Closing an energy window from both sides: 6 electrons in 7 orbitals of SiC²⁺ at 1.58 Å

SiC²⁺, with its nuclei 1.58 Å apart along z. We keep 6 electrons in 7 localized ROHF/cc-pVDZ orbitals of the triplet, and freeze the other 12. Filled in the mean field: 1 = σ(Si–C), 2 = s(Si). Half filled: 3 = p(C), 4 = sp(C). Empty: 5 = p′(C), 6 = p(Si), 7 = σ*(Si–C).

H = Σ h_pq E_pq + ½ Σ (pq|rs)(E_pq E_rs − δ_qr E_ps), where E_pq = a_p†a_q + b_p†b_q, and a and b annihilate up and down electrons. Our bounds are for this finite model, defined by these rounded integrals, with h_pq = h_qp, (pq|rs) = (qp|rs) = (rs|pq) and all others zero. Repulsion integrals under 12 were replaced by their mean field. All energies are in millihartree.
h11 = −3856, h22 = −2684, h33 = −3261, h44 = −3130, h55 = −3190, h66 = −2369, h77 = −2327, h12 = −197, h14 = 101, h17 = 254, h24 = 257, h27 = −202, h36 = 147, h47 = −100
(11|11) = 671, (11|22) = 327, (11|33) = 577, (11|44) = 520, (11|55) = 575, (11|66) = 339, (11|77) = 435, (22|22) = 440, (22|33) = 291, (22|44) = 279, (22|55) = 269, (22|66) = 375, (22|77) = 363, (33|33) = 586, (33|44) = 522, (33|55) = 544, (33|66) = 322, (33|77) = 382, (44|44) = 626, (44|55) = 556, (44|66) = 293, (44|77) = 352, (55|55) = 634, (55|66) = 291, (55|77) = 369, (66|66) = 366, (66|77) = 335, (77|77) = 381
(12|12) = 15, (13|13) = 104, (14|14) = 73, (15|15) = 95, (17|17) = 66, (24|24) = 45, (26|26) = 76, (27|27) = 47, (34|34) = 37, (35|35) = 29, (36|36) = 49, (37|37) = 21, (45|45) = 49, (46|46) = 13, (47|47) = 27, (57|57) = 17, (67|67) = 24
(11|12) = 35, (11|14) = −66, (11|17) = −112, (11|24) = −72, (11|27) = 58, (11|36) = −68, (11|47) = 48, (22|14) = −43, (22|17) = 23, (22|24) = 44, (22|36) = 33, (22|47) = −31, (33|17) = −99, (33|24) = −76, (33|27) = 47, (33|36) = −89, (33|47) = 44, (44|14) = 52, (44|17) = −82, (44|24) = −99, (44|27) = 25, (44|36) = −92, (44|47) = 63, (55|14) = 23, (55|17) = −111, (55|24) = −89, (55|27) = 41, (55|36) = −92, (55|47) = 53, (66|12) = 12, (66|14) = −30, (66|24) = 18, (66|27) = 19, (66|36) = 20, (66|47) = −13, (77|12) = 19, (77|14) = −50, (77|17) = −31, (77|27) = 17
(12|14) = −24, (12|27) = 18, (13|16) = −19, (13|26) = 28, (13|34) = 25, (13|37) = −22, (13|46) = −16, (13|67) = 30, (14|24) = −20, (14|36) = −24, (15|25) = −12, (15|45) = 37, (15|57) = −30, (16|34) = −12, (16|37) = 12, (17|24) = 27, (17|36) = 42, (17|47) = −30, (23|26) = 19, (24|27) = −21, (24|36) = 32, (24|47) = −26, (25|45) = −13, (26|37) = 12, (26|46) = 12, (26|67) = 20, (34|46) = −16, (36|47) = −22

We want a narrow window on the energy E of the lowest triplet. Is the lower bound or the trial state more at fault? The variational 2-RDM (two-electron reduced density matrix) lower bound, or bootstrap, is a semidefinite program. Its unknowns are the one- and two-body moments (expectation values), and it minimizes ⟨H⟩ under conditions that the true state meets. The moments that it finds, the minimizer, need not be those of any state. They can be taken real, and averaged over spin rotations and the changes of orbitals' signs that leave H unchanged. For an open shell, averaging over rotations makes the program smaller but the bound weaker. We start with the sum rules ⟨N⟩ = 6, ⟨E_pq N⟩ = 6⟨E_pq⟩ and ⟨S²⟩ = 2, and with ⟨O†O⟩ ≥ 0 for every O that removes two electrons (the P condition), adds two (Q) or moves one (G). At each step we try further conditions, going on to larger ones, up to a limit, if none gains much. We shortlist them by their results, and from that list keep the cheapest that gains at least two thirds as much as the best. We then try some larger trial states, and take the smallest that would gain more than that condition did. As if full CI were out of reach, we allow at most 499 coefficients.

For orbital 1, say, n1 = E11, m1 = 2 − n1, q1 = n1 − 1, S1 is its spin, and z1, s1 and d1 project on zero, single and double occupation. A configuration lists the number of electrons in each orbital. The upper bound comes from a cheap configuration-interaction (CI) trial state, here CI in the configurations 2211000, 2011020, 0211200, 2102010, 1210200, 0211002, 1121010 and 1201011, at −13509.769. Its main configurations, with their weights rounded down, are 2211000 97.1%, 2011020 1.0%, 0211200 0.57%, 2102010 0.53%, 1210200 0.36%, 1121010 0.16%. We start from the minimizer's likeliest configuration, and add others, now and later, in order of their gains in perturbation theory. Numbers are computed in floating point unless they are called proved. Proved bounds are rounded outwards. Unproved energies and gains can be off by 1 in their last digit, as we round them so that they add up. Working uses the printed numbers, an expectation value given without working uses the unrounded moments, and a 0 may be a small number rounded.

Step 1. P, Q and G give −13576.829, which leaves a gap of 67.060. We show a few of the moments, rounded, in units of 10⁻⁴. We mostly pick ones that differ a lot from the trial state's, or that a test below depends on.
moment | meaning | trial state | minimizer
m2 | holes in s(Si) | 271 | 3401
n5 | electrons in p′(C) | 189 | 3744
q4 | excess electrons in sp(C) | 17 | −1471
m2q4 | holes in s(Si) times excess electrons in sp(C) | 54 | 668
S3·S5 | spin correlation of p(C) and p′(C) | 0 | 801
S4·S5 | spin correlation of sp(C) and p′(C) | 0 | 656
E42 | an electron from s(Si) to sp(C) | 0 | −2815
Against the trial state, the minimizer changes the terms of H that move no electrons by +188.81. Among the others, it saves most on moving an electron from s(Si) to sp(C) (−43.31), then an electron from p(C) to p(Si) (−43.26), then an electron from σ(Si–C) to s(Si) (−39.61).

Erdahl's T1 condition is ⟨O†O + OO†⟩ ≥ 0 for any sum O of products of three annihilators. The three-body terms cancel. T2 is like T1, but for products of a creator followed by two annihilators. The negative eigenvalues of the whole T1 matrix, over spin orbitals, add up to −8156 in those units, with most weight on products of the orbitals 244 (8%), 157 (6%), 127 (5%) and 135 (5%). Those of T2 add up to −27609, led by 6†36 (3%), 6†26 (3%), 6†46 (2%) and 3†24 (2%).

To find the numbered tests, we scan thousands of simple inequalities at the minimizer, and pick a few that it breaks, favouring short ones with a large estimated gain.

(1) An odd number of electrons in s(Si) and σ*(Si–C) leaves a net spin. With Y = m2 − 2 q4 − n7 − 1 and T = S2 + S7, Y + 2Tz is odd, so its square is at least 1, and averaging over rotations gives 3Y² + 4T² ≥ 3.
⟨Y²⟩ = ⟨5 − m2 + 4 q4 + 3 n7 + 2 z2 − 4 s4 + 2 d7 − 4 m2q4 − 2 m2n7 + 4 q4n7⟩ = 50000 − 3401 + 4(−1471) + 3(333) + 2(476) − 4(8020) + 2(108) − 4(668) − 2(569) + 4(−132) = 6464
⟨T²⟩ = ⟨¾ s2 + ¾ s7 + 2 S2·S7⟩ = ¾(2449) + ¾(117) + 2(3) = 1930.5
⟨3Y² + 4T² − 3⟩ = 3(6464) + 4(1930.5) − 30000 = −2886, which is impossible. The trial state gives 933. Mixing in 2886/3819 ≈ 76% of the trial state would repair it, so alone it can close at most that much of the gap.

(2) While p′(C) holds one electron, the other orbitals have spin ½ or 3/2, to make 1 in all. Then S5·S = ½(S² + S5² − (S − S5)²) is 1 or −½. So S5·S ≤ s5.
⟨S5·S⟩ = ⟨¾ s5 + S1·S5 + S2·S5 + S3·S5 + S4·S5 + S5·S6 + S5·S7⟩ = ¾(3092) + 120 + (−23) + 801 + 656 + 85 + (−120) = 3838
⟨s5 − S5·S⟩ = 3092 − 3838 = −746, which is impossible. The trial state gives 0.

T2′ extends T2 by letting each of its two squares add its own single annihilators, on any of the same orbitals, to O. Braces limit O to some orbitals. Three sets in braces give the orbitals for each of O's three factors. We can ask that a few orbitals have a positive reduced density matrix, with only the electron numbers and spins that the other orbitals can complete. Its higher moments are new unknowns, shared with any other condition on those orbitals.
A condition's cost is its number of Lagrange multipliers: one for an equation or inequality, and r(r + 1)/2 for each spin block with r rows, which makes 3724 for P, Q and G. Its least eigenvalue is that of its matrix at the current minimizer, in the moments' units, with a row for each distinct product of operators. Its gain is the rise in the bound when we add it and solve again. A density matrix has a row for each allowed state. Higher moments are chosen to make the least eigenvalue as large as possible, even where kept conditions share them.
To search for good orbitals for a type of condition, we estimate the gains of many choices, solve with up to three of the most promising, and list the best. Other candidates may just take the orbitals of a numbered test. In all we solve with 11 conditions, and list 7.
condition | cost | least eigenvalue | gain
(2) alone | 1 | – | 0.639
(1) alone | 1 | – | 0.158
(2) for every choice of orbitals | 7 | – | 0.849
(1) for every choice of orbitals | 105 | – | 0.158
T1 on {2,3,4,6} | 220 | −286 | 2.632
T2′ on {1,2,4,7}†{2,4}{2,4} | 310 | −179 | 0.721
density matrices of {1,2,4}, {1,2,7} and {2,3,6} | 312 | −32 | 7.211
We keep the density matrices of {1,2,4}, {1,2,7} and {2,3,6}, and the gap falls to 59.849.

We can also lower the upper bound. The trial state has 12 coefficients, one for each spin-adapted configuration, and we try some with more.
trial state | coefficients | fall in energy
the same CI with 2011002, 2111001, 1111200, 2021010, 1202010, 2110200, 1112001 and 1211001 added | 28 | 8.818
CI with a fixed number of electrons in each group of orbitals (2 in {1,5}, 2 in {2,6}, 2 in {3,4}, 0 in {7}) | 39 | −6.589
CISD (up to two electrons moved from 2211000) | 183 | 17.544
CISDT (up to three electrons moved from 2211000) | 435 | 19.615
We move to the same CI with 2011002, 2111001, 1111200, 2021010, 1202010, 2110200, 1112001 and 1211001 added, at −13518.587, and the gap falls to 51.031.

Step 2. The unit is now 10⁻³.
moment | meaning | trial state | minimizer
d7 | σ*(Si–C) doubly occupied | 2 | 10
n5 | electrons in p′(C) | 29 | 442
s4 | sp(C) singly occupied | 986 | 710
S3·S5 | spin correlation of p(C) and p′(C) | 0 | 99
E42 | an electron from s(Si) to sp(C) | 2 | −279

The negative eigenvalues of T1 add up to −598, led by 234 (10%), 245 (7%), 135 (6%) and 145 (6%). Those of T2 add up to −2046, led by 3†24 (3%), 4†34 (3%), 1†13 (2%) and 4†23 (2%).

(3) The spin of σ*(Si–C) can't pair fully with σ(Si–C), sp(C) and p′(C) at once. They have spin j ≤ 3/2, and its product with a spin ½ is at least −(j + 1)/2. So S7·(S1 + S4 + S5) ≥ −(5/4) s7.
⟨(5/4) s7 + S1·S7 + S4·S7 + S5·S7⟩ = (5/4)(14) + (−5) + (−7) + (−13) = −7.5, which is impossible. The trial state gives 3. So alone it can close at most 7.5/10.5 ≈ 71% of the gap.

(4) While p(C) holds one electron, the other orbitals have spin ½ or 3/2, to make 1 in all. Then S3·S = ½(S² + S3² − (S − S3)²) is 1 or −½. So S3·S ≤ s3.
⟨S3·S⟩ = ⟨¾ s3 + S1·S3 + S2·S3 + S3·S4 + S3·S5 + S3·S6 + S3·S7⟩ = ¾(865) + 13 + 5 + 171 + 99 + (−35) + (−5) ≈ 897
⟨s3 − S3·S⟩ = 865 − 897 = −32, which is impossible. The trial state gives 1.

Doublet or quartet limits O to that spin.
We solve with 21 conditions, and list 9. From a long list like this one we also drop some at random, but never the best of all.
condition | cost | least eigenvalue | gain
(3) alone | 1 | – | 0.136
(4) alone | 1 | – | 0.280
T1 on {2,3,4,6} | 220 | −26 | 1.791
density matrices of {2,3,4}, {2,4,5} and {3,5,6} | 312 | −3.9 | 1.954
T2′ on {1,2,4}†{5}{1,2,4} | 396 | −43 | 0.668
T2′ on {2,3,4} | 606 | −32 | 0.299
T1 on {1,2,3,4,6} | 875 | −40 | 3.919
density matrix of {1,2,4,5} | 878 | −1.1 | 5.559
quartet T2 on {1,2,3,4,6}†{1,4,6,7}{2,4,6,7} | 1275 | −9.4 | 1.987
We keep T1 on {1,2,3,4,6}, and the gap falls to 47.112.

trial state | coefficients | fall in energy
the same CI with 2112000 and 2110020 added | 30 | 3.093
the same CI with 2112000, 2110020, 2012001 and 1210002 added | 32 | 4.370
CISD (up to two electrons moved from 2211000) | 183 | 8.726
CI with at most two singly occupied orbitals | 210 | 0.257
We move to the same CI with 2112000, 2110020, 2012001 and 1210002 added, at −13522.957, and the gap falls to 42.742.

Step 3.
moment | meaning | trial state | minimizer
d5 | p′(C) doubly occupied | 16 | 33
m2 | holes in s(Si) | 62 | 328
n5 | electrons in p′(C) | 32 | 360
S3·S5 | spin correlation of p(C) and p′(C) | 0 | 78
E21 | an electron from σ(Si–C) to s(Si) | 12 | 137
Against the trial state, the minimizer changes the terms of H that move no electrons by +157.23. Among the others, it saves most on moving an electron from σ(Si–C) to s(Si) (−34.49), then an electron from s(Si) to sp(C) (−32.64), then an electron from p(C) to p(Si) (−32.36).

The negative eigenvalues of T1 add up to −297, led by 135 (8%), 127 (8%), 145 (6%) and 226 (5%). Those of T2 add up to −1303, led by 6†17 (3%), 7†47 (3%), 3†17 (3%) and 7†27 (3%).

(5) The spin of p(C) can couple to p′(C) only while that holds one electron, and S3·S5 is −¾ in a singlet and ¼ in a triplet. So S3·S5 ≤ ¼ s5.
⟨¼ s5 − S3·S5⟩ = ¼(293) − 78 = −4.75, which is impossible. The trial state gives 0.

(6) Let T = S3 + S6, the spin of p(C) and p(Si), and R = S − T. They must couple to spin 1, so T·S = ½(S² + T² − R²) is 0 if T² = 0, and otherwise has these ranges: T² = ¾, −½ to 1; T² = 2, −1 to 2. So 4 T² − 3 T·S ≥ 0.
⟨T²⟩ = ⟨¾ s3 + ¾ s6 + 2 S3·S6⟩ = ¾(834) + ¾(96) + 2(−42) = 613.5
⟨T·R⟩ = ⟨S1·S3 + S2·S3 + S3·S4 + S3·S5 + S3·S7 + S1·S6 + S2·S6 + S4·S6 + S5·S6 + S6·S7⟩ = 8 + (−9) + 169 + 78 + (−5) + (−1) + 12 + (−18) + 15 + (−5) = 244
With T·S = T² + T·R, ⟨4 T² − 3 T·S⟩ = ⟨T² − 3 T·R⟩ = 613.5 − 3(244) = −118.5, which is impossible. The trial state gives 9.3.

Three-positivity is ⟨O†O⟩ ≥ 0 for every O with terms of degree one and three, with the three-body moments as new unknowns.
We solve with 14 conditions, and list 8.
condition | cost | least eigenvalue | gain
(6) alone | 1 | – | 0.297
density matrix of {3,5} | 15 | −2.5 | 0.118
(6) for every choice of orbitals | 21 | – | 0.533
T1 on {2,4,6,7} | 220 | −7.5 | 0.747
density matrices of {1,4,7}, {2,4,7} and {3,5,7} | 312 | −0.73 | 1.561
density matrix of {1,2,4,5} | 878 | −0.47 | 3.651
three-positivity on {1,4,7} | 1094 | −1.8 | 0.613
quartet T2 on {1,2,4,5,7} | 1275 | −9.2 | 2.272
We keep the density matrix of {1,2,4,5}, and the gap falls to 39.091.

trial state | coefficients | fall in energy
CISD (up to two electrons moved from 2211000) | 183 | 4.356
multireference CISD (up to two electrons moved from 2211000 or 2011020) | 285 | 4.790
multireference CISD (up to two electrons moved from 2211000, 2011020 or 2102010) | 338 | 5.869
CISDT (up to three electrons moved from 2211000) | 435 | 6.427
We move to CISD (up to two electrons moved from 2211000), at −13527.313, and the gap falls to 34.735.

Step 4. The unit is now 10⁻⁴.
moment | meaning | trial state | minimizer
d7 | σ*(Si–C) doubly occupied | 23 | 113
m2 | holes in s(Si) | 845 | 3281
n5 | electrons in p′(C) | 361 | 2836
S5·S7 | spin correlation of p′(C) and σ*(Si–C) | 0 | −79
E63 | an electron from p(C) to p(Si) | 786 | 2373

The negative eigenvalues of T1 add up to −2376, led by 127 (11%), 135 (10%), 227 (6%) and 226 (6%). Those of T2 add up to −11079, led by 7†27 (4%), 3†17 (4%), 7†37 (4%) and 7†47 (3%).

(7) The spin of σ*(Si–C) can't pair fully with σ(Si–C), sp(C), p′(C) and p(Si) at once. They have spin j ≤ 2. So S7·(S1 + S4 + S5 + S6) ≥ −(3/2) s7.
⟨(3/2) s7 + S1·S7 + S4·S7 + S5·S7 + S6·S7⟩ = (3/2)(105) + (−46) + (−94) + (−79) + (−48) = −109.5, which is impossible. The trial state gives 88. So alone it can close at most 109.5/197.5 ≈ 55% of the gap.

We solve with 11 conditions, and list 6.
condition | cost | least eigenvalue | gain
(7) alone | 1 | – | 0.186
quartet T2 on {1,2,4,7} | 300 | −85 | 1.582
T2′ on {1,2,4,7}†{7}{1,2,4} | 606 | −80 | 1.125
density matrix of {1,2,4,7} | 878 | −3.8 | 6.548
quartet T2 on {1,2,4,5,7} | 1275 | −92 | 2.257
density matrices of {1,2,4,7} and {2,4,5,7} | 1756 | −3.8 | 6.974
We keep the density matrix of {1,2,4,7}, and the gap falls to 28.187.

trial state | coefficients | fall in energy
the same CI with 2100210, 1110201 and 0122010 added | 188 | 0.874
the same CI with 2100210, 1110201, 0122010, 1101210, 0011220, 0111201, 0102210 and 0201210 added | 197 | 1.499
multireference CISD (up to two electrons moved from 2211000 or 2112000) | 228 | 0.394
CISDT (up to three electrons moved from 2211000) | 435 | 2.071
The condition gained more, so the trial state stays.

We stop here, at our limit of four steps.

These four additions cost 2943. Leaving out each addition in turn would lose 1.712, 2.047, 3.562 and 6.548. For comparison, with the last trial state, P, Q and G would leave 31.860 with all of T1 at a cost of 6958, or 13.294 with all of T2′ at a cost of 74781.

For the member of the multiplet with Sz = S, which S₊ annihilates, instead of the average over rotations, P, Q and G alone would cost 10675 and leave an energy gap of 17.842.

For the conditions that we kept, the Lagrange multipliers write H as a constant plus terms with nonnegative expectation values (a sum-of-squares certificate, too long to print). Rounding them and the trial state, checking in exact arithmetic and rounding the result outwards proves −13555.501 ≤ E ≤ −13527.313.
Evaluating the certificate in the trial state shows where the remaining gap is, rounded so as to add up: 3.123 in P, 2.003 in Q, 13.514 in G, 1.754 in the density matrices of {1,2,4}, {1,2,7} and {2,3,6}, 3.126 in T1 on {1,2,3,4,6}, 2.547 in the density matrix of {1,2,4,5} and 2.120 in the density matrix of {1,2,4,7}. Full CI, which is affordable here, gives −13530.126, so 2.813 of the gap is the trial state's own error.